Delsarte–Yudin and Cohn–Woo three-point bounds for 24 particles on the sphere S⁴ with the long-range repulsion −r^(3/2)

N = 24 classical particles lie on the unit sphere in ℝ⁵, and r is the chord between two. The energy E sums −r^(3/2) over all 276 pairs, and E₀ is its minimum.

Bounds are rounded outwards (lower ones down, upper ones up). The percentages that pairs and triples leave or close come from the printed bounds.

With t = x·y = 1 − r²/2, a pair has f(t) = −(2 − 2t)^(3/4). The zonal polynomials of S⁴ are P₁ = t, P₂ = (5t² − 1)/4, P₃ = (7t³ − 3t)/4, P₄ = (21t⁴ − 14t² + 1)/8, P₅ = (33t⁵ − 30t³ + 5t)/8, … By the addition theorem, each structure factor S_k = 1 + (1/12) Σ_pairs P_k(t) is a sum of squares. For h = Σ c_k P_k,
E = 288 c₀ − 12 h(1) + Σ_pairs (f − h) + 12 Σ_(k≥1) c_k S_k,
so E₀ ≥ 288 c₀ − 12 h(1) if h ≤ f and c₁, c₂, … ≥ 0.

Where should h touch f? The uniform moments are ⟨t^j⟩ = 0, 1/5, 0, 3/35, 0, … If S₁ to S_m vanished, a particle's 23 partners would have Σ t^j = 24⟨t^j⟩ − 1 = −1, 19/5, −1, 37/35, −1, … up to j = m. Rule m, the Gauss or Radau quadrature for these sums, puts w partners at each root t of a polynomial. As f's derivatives are nonnegative, its Hermite interpolant there is an h ≤ f. Each has c_k ≥ 0, and proves E₀ ≥ 12 Σ w f. The last column is the rule's own 1 + Σ w P_(m+1)(t), which no real configuration can make negative. All entries are calculated from the unrounded t and w.
m | polynomial | t (w) | f(t) | lower bound | S_(m+1)
1 | 23t + 1 | −1/23 (23) | −1.736 | −479.24 | −4.7
2 | (t + 1)(55t − 7) | −1 (3.48), 0.127 (19.52) | −2.828, −1.519 | −473.89 | −4.3
3 | 45t² + 10t − 7 | −0.521 (9.6), 0.299 (13.4) | −2.303, −1.289 | −472.6152 | −0.64
4 | (t + 1)(49t² + 6t − 7) | −1 (0.53), −0.444 (10.05), 0.322 (12.42) | −2.828, −2.216, −1.257 | −472.5540 | 1.4
At m = 5, 14t³ + 35t² + 4t − 5 has a root outside (−1, 1). Rule 4 has S₆ = 3.2, S₇ = −0.37, S₈ = 0.57, S₉ = 0.84, S₁₀ = 1.7. Imposing S_k ≥ 0 up to k = 18 gives −472.5525.

For an explicit h of degree 4, round the nodes to −1, −0.4, −0.4, 0.3, 0.3 (doubled where h is tangent). Calculated unrounded and shown to 6 decimals, f's divided differences are
order 0: −2.828427, −2.164554, −2.164554, −1.287052, −1.287052
order 1: 1.106454, 1.159583, 1.253575, 1.378984
order 2: 0.088547, 0.134275, 0.179155
order 3: 0.035175, 0.064115
order 4: 0.022261
h = −2.828427 + 1.106454(t + 1) + 0.088547(t + 1)(t + 0.4) + 0.035175(t + 1)(t + 0.4)² + 0.022261(t + 1)(t + 0.4)²(t − 0.3)
= −1.681994 + 1.261339t + 0.161212t² + 0.068567t³ + 0.022261t⁴
= −1.647844 + 1.290725 P₁ + 0.140843 P₂ + 0.039181 P₃ + 0.008481 P₄.
Here f − h = (t + 1)(t + 0.4)²(t − 0.3)² f⁽⁵⁾(ξ)/120 ≥ 0, h(1) = −0.168614 and E₀ ≥ −472.556.

Could real particles follow rule 4? Call its shells A, B, C. The polynomials ℓ_a = Σ ℓ_ak P_k that are 1 on shell a and 0 on the others are 0.0778 + 0.1667 P₁ + 1.0889 P₂, 0.2858 − 1.5935 P₁ − 1.8793 P₂, 0.6364 + 1.4268 P₁ + 0.7904 P₂. Sums of their products would be uniform averages, so a pair in shell c, at t, would carry 24 Σ ℓ_ak ℓ_bk P_k(t)/n_k − ℓ_a(1)δ_bc − ℓ_b(1)δ_ac triangles with the other sides a and b, where n_k = 1, 5, 14 counts harmonics. The table uses the unrounded t and ℓ, and takes each triangle on one of its sides.
ab on c | Gram determinant | count
AA on A | −4 | −0.622
AB on A | −2.085 | 1.487
AC on A | −0.46 | −1.332
BB on A | −0.789 | −4.173
BC on A | −0.015 | 12.733
CC on A | −0.414 | 1.019
BB on B | 0.233 | 2.901
BC on B | 0.629 | 6.367
CC on B | 0.504 | 5.377
CC on C | 0.756 | 7.027
The count is negative for AA on A, AC on A and BB on A. The count is positive, although a negative determinant forbids the triangle, for AB on A, BC on A and CC on A.

For three distinct particles x, y, z let u = x·y, v = x·z, p = y·z − uv and q = (1 − u²)(1 − v²). The zonal polynomials of the azimuths about x become Q₀ = 1, Q₁ = p, Q₂ = (4p² − q)/3, Q₃ = 2p³ − pq, Q₄ = (16p⁴ − 12p²q + q²)/5, Q₅ = (16p⁵ − 16p³q + 3pq²)/3, … Averaged over triples, M_k[i, j] = 22⟨u^i v^j Q_k⟩ + ⟨u^(i+j) (1 − u²)^k⟩ is positive semidefinite, by the same addition theorem, and the Gram determinant requires q ≥ p². A semidefinite program adds this up to total degree D, and interval arithmetic verifies its bound.
D | moments | nearest shells t (w) with w > 0.06, uncertified | lower bound | seconds
8 | 40 | −1 (0.2), −0.79 (1.2), −0.41 (9.3), 0.21 (1), 0.33 (11.3) | −472.5460 | 0.1
10 | 66 | …, −0.83 (1), −0.49 (6.3), −0.27 (3.5), 0.29 (7.3), 0.38 (4.8) | −472.5388 | 0.3
12 | 101 | …, −0.72 (1.4), −0.55 (2.8), −0.34 (6.4), 0.17 (1.6), 0.34 (10.6) | −472.5369 | 0.9
14 | 146 | …, −0.61 (2.9), −0.37 (6.3), −0.15 (1), 0.24 (3.6), 0.36 (8.5) | −472.5356 | 3.6
16 | 203 | …, −0.46 (2.6), −0.33 (5.2), 0.05 (0.6), 0.26 (3.9), 0.36 (7.8) | −472.5352 | 12
At D = 16 the partners aren't all resolved into sharp shells. Each t is a group's mean, and the rms spread about the means is 0.03.

The best of 1000 numerical descents has, numerically, 8 kinds of site, with t from −0.762 to 0.486. Its verified energy gives −472.5352 ≤ E₀ ≤ −472.5167. Random positions average −454.19, so the correlation energy (the amount that the upper bound saves) is 18.33. Pairs alone leave 0.20% of the correlation energy. Triples close 18.2% of that at D = 8, 38.3% at D = 10, 43.6% at D = 12, 47.2% at D = 14 and 48.3% at D = 16, leaving 0.10%.

At D = 10 the gain over pairs (uncertified) falls to 13% without M₁, 31% without M₂ and 19% without M₃. It stays above 95% without any one of q ≥ p², M₀, M₄ and M₅. At D = 16, S₁ to S₈ are 0, 0, 0, 0.045, 1.7, 2.3, 0.46, 0.47 in the relaxed optimum (where 0 means under 10⁻⁴) and 1.7×10⁻⁸, 3.4×10⁻⁶, 0.0016, 0.029, 2.1, 1.6, 0.59, 0.72 in the trial. On the trial, the certificate's slack comes from penalized triangles (41%), M₃ (26%), M₄ (13%), M₂ (11%) and smaller terms (9%). No pair's slack can exceed the gap, so interval bounds on it show that a ground state has every r ≥ 0.16.